Density-matrix bounds for H₂CSiH as the C–H1 bond stretches, (7e, 7o)

The model geometry is planar Cs, with these bond lengths in Å: Si–C 1.72; C–H1 1.09; C–H2 1.09; Si–H3 1.50. Angles: H1–C–Si 121°, H2–C–Si 123°, H3–Si–C 121°. Dihedral: H1–C–Si–H3 0°. From there C–H1 is set to r = 0.9, 1.09, 1.3, 1.6, 1.9, 2.2 and 2.7 Å, the pieces moving rigidly. At each point H is the Coulomb Hamiltonian of 7 electrons in the 7 natural orbitals of a ²A′ CASSCF/cc-pVDZ solution, with 8 inner orbitals (7 a′, 1 a″) kept full. This finite model is defined by its integrals in double precision, and its lower bounds say nothing about the continuum.

Orbitals at 1.09 Å (Cs labels; main atomic weights):
1 (a′): σ(C–H1); C 2p 43%, H1 1s 41%
2 (a′): σ(Si–H3); H3 1s 50%, Si 3p 25%
3 (a″): π(Si–C); C 2p 53%, Si 3p 46%
4 (a′): on Si; Si 3p 62%, Si 3s 27%
5 (a″): π*(Si–C); Si 3p 54%, C 2p 46%
6 (a′): σ*(Si–H3); H3 1s 35%, Si 3p 32%
7 (a′): σ*(C–H1); H1 1s 45%, C 2p 23%

E(r) is H's lowest doublet eigenvalue, in millihartree (mEh) from −328.435 hartree. The correlation energy will mean its depth below Φ, the high-spin determinant of these orbitals with most weight in that state. How do the lower bounds hold up along this path, and what do they prove about its shape?

Energy bounds are rounded outwards (lower ones down, upper ones up). The gaps and percentages that follow come from the printed numbers.

⟨H⟩ is linear in the one- and two-electron density matrices (the moments), so its minimum under conditions that every state obeys is a lower bound, here certified in interval arithmetic. The minimizing moments are called the optimum. With annihilators a, occupations n = a†a and their total N, ⟨B†B⟩ ≥ 0 for any linear combination B of monomials aa (D), a†a† (Q) or a†a (G). For aaa (T1) or a†aa (T2), the three-electron terms cancel in ⟨B†B + BB†⟩ ≥ 0. With S_z = S = 1/2, the sum rules are ⟨X(N↑ − 4)⟩ = ⟨X(N↓ − 3)⟩ = ⟨XS₊⟩ = 0 for X = 1 or a†a.

Full CI gives the trial state Ψ (²A′), which is numerically exact, so the gaps below are the lower bounds' own slack.
r | natural occupations | weight of Φ | correlation energy | E ≤
0.9 Å | 1.99 1.98 1.86 1.00 0.14 0.02 0.01 | 0.91 | 60.7 | −26.183
1.09 Å | 1.98 1.98 1.86 1.00 0.14 0.02 0.02 | 0.90 | 65.9 | −66.122
1.3 Å | 1.98 1.96 1.86 1.00 0.14 0.04 0.02 | 0.89 | 73.4 | −51.306
1.6 Å | 1.98 1.91 1.86 1.00 0.14 0.09 0.02 | 0.86 | 88.8 | −6.144
1.9 Å | 1.98 1.85 1.82 1.00 0.18 0.15 0.02 | 0.80 | 117 | 31.648
2.2 Å | 1.98 1.85 1.75 1.00 0.25 0.15 0.02 | 0.75 | 137 | 49.342
2.7 Å | 1.98 1.86 1.77 1.00 0.23 0.15 0.02 | 0.81 | 120 | 51.185

Lower bounds, with each gap as a share of the correlation energy:
r | DQ | DQG | DQG+T1 | DQG+T1+T2
0.9 Å | −91.4 (107%) | −30.61 (7.3%) | −26.725 (0.89%) | −26.220 (0.061%)
1.09 Å | −214.2 (225%) | −71.36 (7.9%) | −66.829 (1.1%) | −66.187 (0.099%)
1.3 Å | −322 (369%) | −57.66 (8.7%) | −52.367 (1.4%) | −51.430 (0.17%)
1.6 Å | −377 (418%) | −14.73 (9.7%) | −8.022 (2.1%) | −6.427 (0.32%)
1.9 Å | −373 (346%) | 20.18 (9.8%) | 28.58 (2.6%) | 31.033 (0.53%)
2.2 Å | −354 (294%) | 36.69 (9.2%) | 45.34 (2.9%) | 48.291 (0.77%)
2.7 Å | −322 (311%) | 39.94 (9.4%) | 47.51 (3.1%) | 50.018 (0.97%)
mean seconds | 0.3 | 0.4 | 0.9 | 6.6

Next is the DQG optimum, uncertified. An eigenvalue is the least value of a condition's mean square over B with coefficients of norm 1 (– if above −10⁻⁵).
r | DQG gap | largest difference from Ψ's occupations | T1 eigenvalue | T2 eigenvalue | gap closed by T1
0.9 Å | 4.427 | 0.0054 | −0.0073 | −0.010 | 88%
1.09 Å | 5.238 | 0.0074 | −0.0080 | −0.011 | 87%
1.3 Å | 6.354 | 0.011 | −0.0091 | −0.012 | 83%
1.6 Å | 8.586 | 0.018 | −0.014 | −0.020 | 78%
1.9 Å | 11.468 | 0.032 | −0.023 | −0.031 | 73%
2.2 Å | 12.652 | 0.036 | −0.024 | −0.030 | 68%
2.7 Å | 11.245 | 0.026 | −0.024 | −0.030 | 67%

At 1.09 Å, Ψ has the leading weights |2221000⟩ 0.901, |2201200⟩ 0.053, |2211100⟩ 0.021 (digits are occupations of that point's natural orbitals, in order). The DQG optimum violates T2, for example on orbitals 2 [σ(Si–H3)], 4 [on Si] and 6 [σ*(Si–H3)]. Take B₁ = a†₆↑a₄↑a₂↑ and B₂ = a†₂↓a₄↓a₄↑ (braces are anticommutators).
rounded mean of | Ψ | DQG
{B₁†, B₁} = n₂↑n₄↑(1−n₆↑) + (1−n₂↑)(1−n₄↑)n₆↑ = n₆↑ + n₂↑n₄↑ − n₂↑n₆↑ − n₄↑n₆↑ | 0.9720 | 0.9743
{B₂†, B₂} = (1−n₂↓)n₄↑n₄↓ + n₂↓(1−n₄↑)(1−n₄↓) | 0.0027 | 0.0003
{B₁†, B₂} = [n₄↑ + (1−n₄↑)]a†₂↑a†₂↓a₆↑a₄↓ = a†₂↑a†₂↓a₆↑a₄↓ | −0.0415 | −0.0438
In the last column the cross term's size exceeds the Cauchy–Schwarz limit √(0.9743×0.0003) = 0.0171. For B = B₁ + 15B₂, ⟨B†B + BB†⟩ = 0.9743 + 225×0.0003 − 30×0.0438 = −0.2722, against 0.3345 in Ψ. Alone, this 2×2 block gives E ≥ −71.34, closing 0.4% of the gap.

That optimum also violates T1, for example on orbitals 2 [σ(Si–H3)], 5 [π*(Si–C)], 6 [σ*(Si–H3)] and 7 [σ*(C–H1)]. Take B₁ = a₇↑a₅↑a₂↓ and B₂ = a₆↑a₅↑a₂↓.
rounded mean of | Ψ | DQG
{B₁†, B₁} = n₂↓n₅↑n₇↑ + (1−n₂↓)(1−n₅↑)(1−n₇↑) = 1 − n₂↓ − n₅↑ − n₇↑ + n₂↓n₅↑ + n₂↓n₇↑ + n₅↑n₇↑ | 0.0100 | 0.0017
{B₂†, B₂} = n₂↓n₅↑n₆↑ + (1−n₂↓)(1−n₅↑)(1−n₆↑) | 0.0017 | −0.0001
{B₁†, B₂} = [n₂↓n₅↑ − (1−n₂↓)(1−n₅↑)]a†₇↑a₆↑ = −(1 − n₂↓ − n₅↑)a†₇↑a₆↑ | 0.0034 | 0.0025
The last column's −0.0001 for B₂ is already impossible, and the cross term makes it worse. For B = B₁ − B₂, ⟨B†B + BB†⟩ = 0.0017 − 0.0001 − 2×0.0025 = −0.0034, against 0.0049 in Ψ. Alone, this 2×2 block gains next to nothing.

At 2.2 Å, where the DQG gap is largest in mEh, Ψ has the leading weights |2221000⟩ 0.753, |2211100⟩ 0.085, |2201200⟩ 0.049. The DQG optimum violates T1, for example on orbitals 2 [π(Si–C)] and 6 [π*(Si–C)]. For B = a₆↑a₂↓a₂↑, {B†, B} = n₂↑n₂↓n₆↑ + (1−n₂↑)(1−n₂↓)(1−n₆↑) = 1 − n₂↑ − n₂↓ − n₆↑ + n₂↑n₂↓ + n₂↑n₆↑ + n₂↓n₆↑ has the mean 0.004 in Ψ, but −0.008 in that optimum. Alone, this inequality gives E ≥ 36.81, closing 0.9% of the gap.

That optimum also violates T2, for example on orbitals 5 [σ*(C–H1)] and 6 [π*(Si–C)]. For B = a†₆↓a₆↑a₅↑, {B†, B} = n₅↑n₆↑(1−n₆↓) + (1−n₅↑)(1−n₆↑)n₆↓ = n₆↓ + n₅↑n₆↑ − n₅↑n₆↓ − n₆↑n₆↓ has the mean 0.005 in Ψ, but −0.004 in that optimum. Alone, this inequality gives E ≥ 36.71, closing 0.2% of the gap.

At 2.7 Å, Ψ has the leading weights |2221000⟩ 0.810, |2201200⟩ 0.071, |2111110⟩ 0.046. The DQG optimum violates T1, for example on orbitals 2 [π(Si–C)] and 6 [π*(Si–C)]. For B = a₆↑a₂↓a₂↑, {B†, B} = n₂↑n₂↓n₆↑ + (1−n₂↑)(1−n₂↓)(1−n₆↑) = 1 − n₂↑ − n₂↓ − n₆↑ + n₂↑n₂↓ + n₂↑n₆↑ + n₂↓n₆↑ has the mean 0.006 in Ψ, but −0.007 in that optimum. Alone, this inequality, the better of two tried, gives E ≥ 40.06, closing 1.1% of the gap.

One point's lower bound and another's upper bound enclose E(2.7 Å) − E(1.09 Å), which the trial energies put at 117.307.
conditions | at least | at most | width over that
DQG | 39.94 − (−66.122) = 106.062 | 51.185 − (−71.36) = 122.545 | 14%
DQG+T1 | 47.51 − (−66.122) = 113.632 | 51.185 − (−66.829) = 118.014 | 3.7%
DQG+T1+T2 | 50.018 − (−66.122) = 116.14 | 51.185 − (−66.187) = 117.372 | 1.1%
DQG proves that 1.09 Å is the lowest of these points in this orbital space, whereas DQ cannot rule out 0.9 Å, 1.3 Å, 1.6 Å, 1.9 Å, 2.2 Å or 2.7 Å.